A moment bootstrap for the Emery model on the CuO₃ chain

Spin-½ holes move on an infinite one-dimensional lattice with sites A, B, C and D in each cell. A is copper, and the rest oxygen. Each cell's bonds, with the far end's cell offset in brackets, are of two types:
  α (Cu–O): A–B, B–A(1)
  β (Cu–O): A–C, A–D
Coordination numbers are 4 for A, 2 for B, and 1 for C and D.

  H = −Σ_bonds t T_ij + Σ_sites [U d_i + ε n_i],

with T_ij = Σ_σ (c†_iσ c_jσ + h.c.), n_i = n_i↑ + n_i↓ and d_i = n_i↑ n_i↓. Here t = 1; U = 10, ε = 0 on A; U = 3, ε = 4 on B, C and D. There are n = 5/16 holes per site, or 5/4 per cell, and e is the ground-state energy per site. Which families of operators raise the lower bound on e most?

Bounds on e are rounded outwards (lower ones down, upper ones up). Gaps and percentages come from the rounded bounds.

For any operators O_a, the matrix ⟨O_a† O_b⟩ is positive semidefinite. The expectation values (moments) of a ground state averaged over the symmetries of H obey this. So the least energy of all symmetric moments that do, and that have the given density, is a lower bound, which a sum of squares certifies. Sites are named by position, so B1 is site B of cell 1. The equations of motion
  [c↑(A1), H] = −[c↑(B0) + c↑(B1) + c↑(C1) + c↑(D1)] + 10 n↓(A1) c↑(A1),
  [c↑(B0), H] = −[c↑(A0) + c↑(A1)] + 4 c↑(B0) + 3 n↓(B0) c↑(B0),
  [c↑(C0), H] = −c↑(A0) + 4 c↑(C0) + 3 n↓(C0) c↑(C0)
suggest which O to try.

Positive density matrices on single bonds, kept throughout, give e ≥ −0.28644. At that optimum the amplitudes g = ⟨c†_i↑ c_j↑⟩ around site A have Σg² = 4 × 0.165² ≈ 0.109, within Pauli's limit ⟨n↑⟩(1 − ⟨n↑⟩) = 0.438 × 0.562 ≈ 0.246. Operators are taken from windows: those of radius 0 to 5, counted in bonds, around the site C0 hold 1, 2, 5, 7, 13 and 15 sites. Taking as O every c_i and c†_i in the largest window gives −0.26244. That optimum has Σg² = 2 × 0.1568² + 2 × 0.1518² ≈ 0.095. The site is empty, spin up, spin down or doubly occupied with probabilities 0.102, 0.4485, 0.4485 and 0.001, for which Cauchy–Schwarz allows 0.4485(√0.102 + √0.001)² ≈ 0.055, so no state has these moments. Adding b_iσ = (2n_i,−σ − 1)c_iσ gives −0.20950. With windows of radius 0, 1, 2, 3 and 5 this bound is −0.28644, −0.28644, −0.25843, −0.21125 and −0.20950.

Upper bounds come from trial states. Uncorrelated sites, filled at random so as to minimize just the on-site terms, have energy 0.25. A Hartree–Fock state (local spins up to 0.40, a net spin of 0.09 per site) gives e ≤ −0.01029. Matrix-product states of bond dimension 16, 40 and 100 give e ≤ −0.05928, −0.06006 and −0.06020. A gap is the distance from a lower bound to −0.06020, relative to the energy 0.25 + 0.06020 = 0.31020 gained over the uncorrelated sites.

Each round now tries every remaining family and keeps the best. One-site operators fill the window of radius 4, and the others that of radius 3, which has 6 bonds. Here a pair i, j is a bond; a triple i, j, k is any three connected sites; l is two bonds from i; ñ_i = n_i − 1; S is the spin. Adjoints and all spin components are included. The 4-site ρ is the density matrix of the sites A0 B0 C0 D0. A ground state also has ⟨[H, O]⟩ = 0, which is tried for number-conserving O of low degree whose equation needs no new moments. Trials above a size limit were skipped. Each entry is the rise of the rounded lower bound, in percent of the distance 0.14930 from −0.20950 to the upper bound, and 0 stands for anything under 0.05.
family | new moments at first | round 1 | round 2 | round 3 | round 4 | round 5 | round 6
{n_i, n_i², S_i, c†_i c_j} | 150 | 70.8 | 0 | 0.9 | 0 | 0 | 0
{c_i c_i, c_i c_j} | 48 | 69.3 | 0 | 0 | 0 | 0 | 0.1
ñ_i c_j | 107 | 48.3 | 1.0 | 3.0 | kept | kept | kept
S_i c_j | 118 | 85.1 | kept | kept | kept | kept | kept
c†_i c_j c_j | 106 | 1.0 | 0.6 | 1.4 | 1.0 | 0.5 | 0.6
S_i b_j | 118 | 73.0 | 1.8 | 1.4 | 0.6 | 0.5 | 0.4
c†_i c_j c_k | 508 | 40.1 | 3.3 | kept | kept | kept | kept
ñ_i ñ_j c_k | 420 | 0 | 0 | 1.2 | 0.1 | not tried | not tried
c_i c_j c_k | 95 | 0 | 0 | 1.5 | 0.4 | 0.1 | 0.1
c†_i c_l | 44 | 0 | 0 | 0 | 0 | 0 | 0
c_i c_l | 28 | 0 | 0 | 0.9 | 0 | 0 | 0
S_i c_l | 162 | 3.1 | 3.1 | 2.7 | 1.5 | kept | kept
4-site ρ | 491 | 58.6 | 0.5 | 1.2 | 0 | 0.1 | 0.2
⟨[H, O]⟩ = 0 | 0 | 33.0 | 0.8 | 1.0 | 0.7 | 0.7 | kept
Once c†_i c_j c_k is in, the gain from ñ_i c_j grows from 1.0% to 3.0%. Once c†_i c_j c_k is in, the gain from c_i c_j c_k grows from 0% to 1.5%. Most of what S_i b_j offered in round 1 is also supplied by S_i c_j. Most of what {n_i, n_i², S_i, c†_i c_j} offered in round 1 is also supplied by S_i c_j.

In the ladder each row adds to those above it. The last columns are some uncertified means at one optimum. Sums and limits use their unrounded values.
added | moments | largest matrix | seconds for this solve alone | lower bound | gap | d_i on A | n_i on B | n_i on C and D | T_ij on α | T_ij on β | Σg² | its Cauchy–Schwarz limit
bonds only | 26 | 4 | <0.1 | −0.28644 | 73% | 0.000 | 0.125 | 0.125 | 0.661 | 0.661 | 0.109 | 0.055
c_i | 47 | 15 | <0.1 | −0.26244 | 65% | 0.001 | 0.146 | 0.103 | 0.627 | 0.607 | 0.095 | 0.055
b_i | 98 | 30 | <0.1 | −0.20950 | 48% | 0.002 | 0.168 | 0.091 | 0.562 | 0.571 | 0.080 | 0.060
S_i c_j | 216 | 42 | 0.2 | −0.08248 | 7.2% | 0.028 | 0.219 | 0.084 | 0.614 | 0.477 | 0.076 | 0.134
c†_i c_j c_k | 809 | 90 | 3 | −0.07762 | 5.6% | 0.028 | 0.216 | 0.084 | 0.600 | 0.470 | 0.073 | 0.131
ñ_i c_j | 941 | 102 | 3 | −0.07310 | 4.2% | 0.028 | 0.215 | 0.083 | 0.591 | 0.467 | 0.071 | 0.130
S_i c_l | 1207 | 118 | 6 | −0.07083 | 3.4% | 0.028 | 0.216 | 0.083 | 0.587 | 0.466 | 0.070 | 0.130
⟨[H, O]⟩ = 0 | 1207 | 118 | 5 | −0.06983 | 3.1% | 0.028 | 0.216 | 0.080 | 0.579 | 0.462 | 0.069 | 0.128
c†_i c_j c_j | 1364 | 130 | 7 | −0.06896 | 2.8% | 0.028 | 0.214 | 0.081 | 0.576 | 0.463 | 0.068 | 0.128

From the bound −0.06896 after round 6, leaving out c†_i c_j c_k costs 0.00507; S_i c_j costs 0.00494; b_i costs 0.00298; c_i costs 0.00285; ñ_i c_j costs 0.00213; S_i c_l costs 0.00174; ⟨[H, O]⟩ = 0 costs 0.00111; c†_i c_j c_j costs 0.00087.

The gap 0.00876 of the best bound splits among the terms of H by the difference of their uncertified means:
term | coefficient per site | mean in the bound | in the best trial state | part of the gap
d_i on A | 2.5 | 0.02796 | 0.02709 | −0.00218
d_i on B | 0.75 | 0.00581 | 0.00525 | −0.00042
n_i on B | 1 | 0.21371 | 0.20138 | −0.01233
d_i on C and D | 1.5 | 0.00083 | 0.00093 | 0.00015
n_i on C and D | 2 | 0.08079 | 0.08583 | 0.01008
T_ij on α bonds | −0.5 | 0.57604 | 0.54129 | 0.01738
T_ij on β bonds | −0.5 | 0.46344 | 0.47129 | −0.00393
These approximate parts add up to 0.00875.

Result: −0.06896 ≤ e ≤ −0.06020, a gap of 2.8%. The best mean-field energy found, −0.01029, is too high by 0.04991 to 0.05867.